Temple and Schur bounds for Cu₅ as a 5-site fragment of the triangular lattice

All 5 sites are Cu²⁺ (s = 1/2). H = Σ J Sᵢ·Sⱼ over 6 bonds (model values, cm⁻¹):
J = 60 on 2–3, 3–4, 3–5
J = 50 on 1–2
J = −12 on 2–4
J = −10 on 4–5
Bound E(S), the lowest energy of total spin S, and find the ground state's spin.

Bounds are rounded outwards (lower ones down, upper ones up), and the squared elements w and the terms of Schur's sum are rounded up. Errors and differences come from the printed numbers.

With S(…) summing spins, H is H₀ = −12 S(2,5)·S₄ + 60 S(2,4,5)·S₃ plus V = 50 S₁·S₂ + 2 S₄·S₅. If S(2,5), S(2,4,5) and S(2,3,4,5) have spins a, b and c, H₀ has Kambe's levels ε = 6 a(a+1) − 36 b(b+1) + 30 c(c+1) − 18. Piece by piece,
  50 S₁·S₂ ≥ −50×(1/2)×(1/2 + 1) = −37.5
  2 S₄·S₅ ≥ −2×(1/2)×(1/2 + 1) = −1.5
So V ≥ −37.5 − 1.5 = −39.

By Weyl, a sector's nth level is at least its nth ε − 39; ρ is this bound for n = 2. Its first Kambe state has ⟨H⟩ = η ≥ E, where each bond of V adds J × projection factors × the dot product of the groups it joins. V's squared elements w to other states follow from 6j symbols, and only nonzero ones are listed. Temple gives E ≥ η − Σw/(ρ − η) if η < ρ. The Schur complement gives E ≥ L if L < ρ and Σ w/(ε − 39 − L) ≤ η − L.

S = 1/2, 5 multiplets: (a, b, c) = (1, 3/2, 1) at ε = −81, (0, 1/2, 0) at −45, (1, 1/2, 0) at −33, (0, 1/2, 1) at 15, …
  η = −81 + 50×(5/12)×(−1) + 2×(1/2)×(1/2) = −304/3, between −101.3334 and −101.3333, and ρ = −84.
  To (0, 1/2, 0) at −45: w = 50²×1/8 = 312.5
  To (1, 1/2, 0) at −33: w = 50²×1/24 < 104.17
  To (0, 1/2, 1) at 15: w = 50²×1/24 < 104.17
  To (1, 1/2, 1) at 27: w = 50²×1/72 < 34.723
  Temple: E ≥ −101.3334 − 555.563/17.3333 ≥ −133.39, worse than Weyl's −120.
  Schur: L = −115.23 works, as 312.5/31.23 + 104.17/43.23 + 104.17/91.23 + 34.723/103.23 ≤ 10.0065 + 2.4097 + 1.1419 + 0.3364 = 13.8945 ≤ 13.8966.

S = 3/2, 4 multiplets: (a, b, c) = (1, 3/2, 1) at ε = −81, (0, 1/2, 1) at 15, (1, 1/2, 1) at 27, (1, 3/2, 2) at 39.
  η = −81 + 50×(5/12)×(1/2) + 2×(1/2)×(1/2) = −841/12, between −70.084 and −70.083, and ρ = −24.
  To (0, 1/2, 1) at 15: w = 50²×1/96 < 26.05
  To (1, 1/2, 1) at 27: w = 50²×1/288 < 8.681
  To (1, 3/2, 2) at 39: w = 50²×5/192 < 65.11
  Temple: E ≥ −70.084 − 99.841/46.083 ≥ −72.26.
  Schur: L = −71.69 works, as 26.05/47.69 + 8.681/59.69 + 65.11/71.69 ≤ 0.547 + 0.146 + 0.909 = 1.602 ≤ 1.606.

Diagonalization certifies −108.990 ≤ E(1/2) ≤ −108.989. Errors from that upper end, relative to η − E ≈ −101.3333 + 108.989 = 7.6557, with Schur and Ritz keeping the lowest Kambe states exactly:
  Weyl: ≥ −120 (144%)
  Temple: ≥ −133.39 (319%)
  1 state: ≥ −115.23 (82%), ≤ −101.3333 (100%)
  2 states: ≥ −110.74 (23%), ≤ −106.42 (34%)
  3 states: ≥ −109.70 (9.3%), ≤ −107.66 (17%)
  4 states: ≥ −109.052 (0.82%), ≤ −108.72 (3.5%)
Second-order perturbation theory, −101.3333 − 312.5/36 − 104.17/48 − 104.17/96 − 34.723/108 ≈ −113.59, is too low by 60% of η − E.

For other spins Weyl gives E(5/2) ≥ 0 from (1, 3/2, 2). So S = 1/2 is lowest, by between −71.69 + 108.989 = 37.299 and −70.083 + 108.99 = 38.907 cm⁻¹.